Testing whether energies add for a Coulomb-plus-linear potential in three dimensions

(a) A particle in three dimensions has H = −∇² + V with V = r/2 − 2/r (ħ²/2m = 1). E₀ is its lowest energy. The ground state has no node, so work among radial states. Here ∇²ψ = ψ″ + 2ψ′/r, with weight r². Let e₁ and e₂ be the corresponding energies with V replaced by V₁ = −2/r and by V₂ = r/2. Prove or refute the claim E₀ ≥ e₁ + e₂.
(b) A particle in three dimensions has H = −∇² + V with V = r/2 − 2/r (ħ²/2m = 1). E₀ is its lowest energy with angular momentum ℓ = 2. Writing ψ = r²Yf(r), with Y a spherical harmonic, makes f a radial function in 7 dimensions, with ∇²f = f″ + 6f′/r and weight r⁶. Let e₁ and e₂ be the corresponding energies with V replaced by V₁ = −2/r and by V₂ = r/2. Prove or refute the claim E₀ ≥ e₁ + e₂.
(c) A particle in three dimensions has H = −∇² + V with V = r/2 − 2/r (ħ²/2m = 1). E₀ is its lowest energy with angular momentum ℓ = 3. Writing ψ = r³Yf(r), with Y a spherical harmonic, makes f a radial function in 9 dimensions, with ∇²f = f″ + 8f′/r and weight r⁸. Let e₁ and e₂ be the corresponding energies with V replaced by V₁ = −2/r and by V₂ = r/2. Prove or refute the claim E₀ ≥ e₁ + e₂.

Bounds are rounded outwards (lower ones down, upper ones up). Percentages and bounds on e₁ + e₂ come from the rounded numbers as printed.

(a) Adding the two Hamiltonians counts the kinetic energy twice, so the claim is not automatic. For real W(r), integrating ‖ψ′ + Wψ‖² by parts gives H = A†A + U, with A = d/dr + W and U = V + div W − W², where div W = W′ + 2W/r (it is enough to treat ψ that vanish near r = 0). As A†A ≥ 0, H ≥ inf U, and a number lies under U if the difference can be written with no negative term.

For V₁. With W = a, U = −a² + (2a − 2)/r, and inf U is largest near a = 1.00. For W = 1,
  div W = 2/r and W² = 1
  U = −1
so e₁ ≥ −1.

For V₂. With W = a, U = r/2 − a² + 2a/r, and inf U is largest near a = 0.630. For W = 2/3,
  div W = 4/(3r) and W² = 4/9
  U = r/2 − 4/9 + 4/(3r)
  r(U − 85/72) = r²/2 − 13r/8 + 4/3 = (1/2)(r − 13/8)² + 5/384 ≥ 0
so e₂ ≥ 85/72 > 1.18.

For V. The state ψ = e^(−ar) has ⟨rⁿ⁺¹⟩/⟨rⁿ⟩ = (n + 3)/(2a), and kinetic energy a². So ⟨H⟩ = a² + 3/(4a) − 2a, which has a minimum near a = 1.24, and a = 4/3 gives E₀ ≤ 16/9 + 9/16 − 8/3 = −47/144 < −0.32.

So E₀ ≤ −0.32 < 0.18 ≤ e₁ + e₂, and the claim is false. Numerically (uncertified) e₁ ≈ −1.000, e₂ ≈ 1.473 and E₀ ≈ −0.353, so the sum is off by 54% of the kinetic energy (1.52).

(b) For real W(r), integrating ‖f′ + Wf‖² by parts gives H = A†A + U, with A = d/dr + W and U = V + div W − W², where div W = W′ + 6W/r (it is enough to treat f that vanish near r = 0).

For V₁. With W = a, U = −a² + (6a − 2)/r, and inf U is largest near a = 0.333. For W = 1/3,
  div W = 2/r and W² = 1/9
  U = −1/9
so e₁ ≥ −1/9 > −0.12.

For V₂. With W = a, U = r/2 − a² + 6a/r, and inf U is largest near a = 0.909. For W = 9/10,
  div W = 27/(5r) and W² = 81/100
  U = r/2 − 81/100 + 27/(5r)
  r(U − 99/40) = r²/2 − 657r/200 + 27/5 = (1/2)(r − 657/200)² + 351/80000 ≥ 0
so e₂ ≥ 99/40 > 2.47.

For V. The state f = e^(−a²r²/2) has ⟨rⁿ⁺²⟩/⟨rⁿ⟩ = (n + 7)/(2a²) and ⟨r⟩ = 16/(5√π·a), and kinetic energy 7a²/2. So ⟨H⟩ = 7a²/2 + 8/(5√π·a) − 32a/(15√π), which has a minimum near a = 0.570, and a = 3/5 gives E₀ ≤ 63/50 + 8/(3√π) − 32/(25√π) < 2.05.

So E₀ ≤ 2.05 < 2.35 ≤ e₁ + e₂, and the claim is false. Numerically (uncertified) e₁ ≈ −0.111, e₂ ≈ 2.676 and E₀ ≈ 2.019, so the sum is off by 48% of the kinetic energy (1.14).

(c) For real W(r), integrating ‖f′ + Wf‖² by parts gives H = A†A + U, with A = d/dr + W and U = V + div W − W², where div W = W′ + 8W/r (it is enough to treat f that vanish near r = 0).

For V₁. With W = a, U = −a² + (8a − 2)/r, and inf U is largest near a = 0.250. For W = 1/4,
  div W = 2/r and W² = 1/16
  U = −1/16
so e₁ ≥ −1/16 > −0.07.

For V₂. With W = a, U = r/2 − a² + 8a/r, and inf U is largest near a = 1.00. For W = 1,
  div W = 8/r and W² = 1
  U = r/2 − 1 + 8/r
  r(U − 3) = r²/2 − 4r + 8 = (1/2)(r − 4)² ≥ 0
so e₂ ≥ 3.

For V. The state f = e^(−a²r²/2) has ⟨rⁿ⁺²⟩/⟨rⁿ⟩ = (n + 9)/(2a²) and ⟨r⟩ = 128/(35√π·a), and kinetic energy 9a²/2. So ⟨H⟩ = 9a²/2 + 64/(35√π·a) − 64a/(35√π), which has a minimum near a = 0.527, and a = 1/2 gives E₀ ≤ 9/8 + 128/(35√π) − 32/(35√π) = 9/8 + 96/(35√π) < 2.68.

So E₀ ≤ 2.68 < 2.93 ≤ e₁ + e₂, and the claim is false. Numerically (uncertified) e₁ ≈ −0.062, e₂ ≈ 3.182 and E₀ ≈ 2.653, so the sum is off by 37% of the kinetic energy (1.25).